Closed-form bounds for a 16-site piece of the square lattice in the Hubbard model

The sites, with one orbital each, lie on a square grid:

 1   2
 3   4   5   6   7
         8   9  10  11
        12  13  14  15
                16

The 21 nearest-neighbour bonds are 1–2, 3–4–5–6–7, 8–9–10–11, 12–13–14–15, 1–3, 2–4, 5–8, 6–9, 7–10, 8–12, 9–13, 10–14, 11–15 and 14–16. The Hamiltonian is H = −t Σ hᵢⱼ + U Σ nᵢ↑nᵢ↓, where hᵢⱼ = Σσ (c†ᵢσ cⱼσ + h.c.) hops along a bond. Here t = 1 and U = 6, so energies are in units of t.

We bracket E₀, the lowest energy of this finite lattice model with 16 electrons, from the bond graph and its spectrum. Working figures are rounded, while bounds come from interval arithmetic.

Bounds are rounded outwards (lower ones down, upper ones up), and working figures to the nearest. Gaps and percentages come from the printed bounds, and a percentage after “at least” is rounded down.

The graph is bipartite, with the eight sites 1, 4, 6, 8, 10, 13, 15 and 16 on one sublattice and eight on the other, so by Lieb's theorem the ground state has spin 0. Its adjacency matrix A has four zero eigenvalues, and the others are ±x, where y = x² solves y⁶ − 21y⁵ + 158y⁴ − 538y³ + 848y² − 561y + 126 = 0. So x = 3.0062, 2.2502, 1.8643, 1.4825, 0.8587 and 0.6993. Dropping the repulsion gives E₀ ≥ −2Σx ≥ −20.323.

Langer and Mattis's bound splits H − 24 by spin, into two copies of Tσ + 1.5Σsᵢ(nᵢσ − ½), where Tσ is one spin's hopping and sᵢ = 2nᵢ,−σ − 1 = ±1 is conserved. With s the diagonal matrix of those signs, each is at least −½tr√(A² + 2.25 − 1.5(As + sA)). Changing sign on one sublattice reverses only the last term, so by concavity it can be dropped:
E₀ ≥ 24 − tr√(A² + 2.25) ≈ 24 − 2(3.3596 + 2.7043 + 2.3928 + 2.1090 + 1.7284 + 1.6550) − 4×1.5 = −9.8982, and the certified bound is E₀ ≥ −9.899.

Counting closed walks avoids the eigenvalues. From tr A² = 42, Jensen's inequality gives E₀ ≥ 24 − 16√(21/8 + 2.25) ≥ −11.328. The graph has 21 bonds, 40 two-bond paths, 76 three-bond paths, 17 three-armed stars, six 4-cycles, 26 tailed 4-cycles and five 6-cycles, so tr A⁴ = 2×21 + 4×40 + 8×6 = 250 and tr A⁶ = 2×21 + 12×40 + 6×76 + 12×17 + 48×6 + 12×26 + 12×5 = 1842. The Gauss rule with these moments of y = x² has nodes at the roots of 559y² − 4743y + 3716, 0.8734 and 7.6114, with weights 11.8406 and 4.1594. It can only overestimate √(y + 2.25), whose fourth derivative is negative, so E₀ ≥ −9.988, which recovers 94% of the 1.429 that Jensen lost.

For upper bounds, let the two spins fill the negative levels of −A with opposite staggered potentials ±Δ. At Δ = 2.6, with ω = √(x² + Δ²), each eigenvalue ±x contributes −x²/ω to the hopping energy and Δ/ω to the total staggered moment.

x | eigenvalues | ω | x²/ω | Δ/ω
3.0062 | 2 | 3.9746 | 2.2737 | 0.6542
2.2502 | 2 | 3.4385 | 1.4726 | 0.7561
1.8643 | 2 | 3.1993 | 1.0864 | 0.8127
1.4825 | 2 | 2.9930 | 0.7343 | 0.8687
0.8587 | 2 | 2.7381 | 0.2693 | 0.9496
0.6993 | 2 | 2.6924 | 0.1816 | 0.9657
0.0000 | 4 | 2.6000 | 0.0000 | 1.0000

The hopping energy is −12.0358, and the moment per site is m = 0.87588. Each site's double occupancy is (1 − mᵢ²)/4, and uneven moments only lower the total, so this spin-density wave's repulsion is at most 24(1 − m²) ≈ 5.5880, and E₀ ≤ −6.447. A self-consistent unrestricted determinant reaches −6.475, with |n↑ − n↓| = 0.95 (16), 0.90 (1, 2, 3, 7, 11, 12, 15), 0.86 (6, 8, 13), 0.85 (4, 5), 0.83 (9), 0.82 (10) and 0.81 (14) on the sites in brackets.

A product of singlets puts the two-electron ground state on 1–3, 2–4, 5–6, 7–10, 8–12, 9–13, 11–15 and 14–16 (3 − √13 = −0.6056 each). The other 13 bonds average to zero, so E₀ ≤ −4.844.

With the unrestricted determinant, −9.899 ≤ E₀ ≤ −6.475, a gap of 53% of that state's binding energy from separate sites. A matrix-product state of bond dimension 200 reaches −7.737, so at least 36% of that gap is on the upper side. Redoing the closed-form constructions at other U gives:

U | E₀ ≥ | ≤ spin-density wave | ≤ product of singlets | gap to the best of these
0.5 | −18.894 | −18.465 | −14.124 | 2.3%
1 | −17.604 | −16.669 | −12.492 | 5.6%
2 | −15.401 | −13.401 | −9.888 | 15%
4 | −12.146 | −8.901 | −6.627 | 36%
8 | −8.281 | −5.001 | −3.777 | 66%
16 | −4.848 | −2.591 | −1.969 | 87%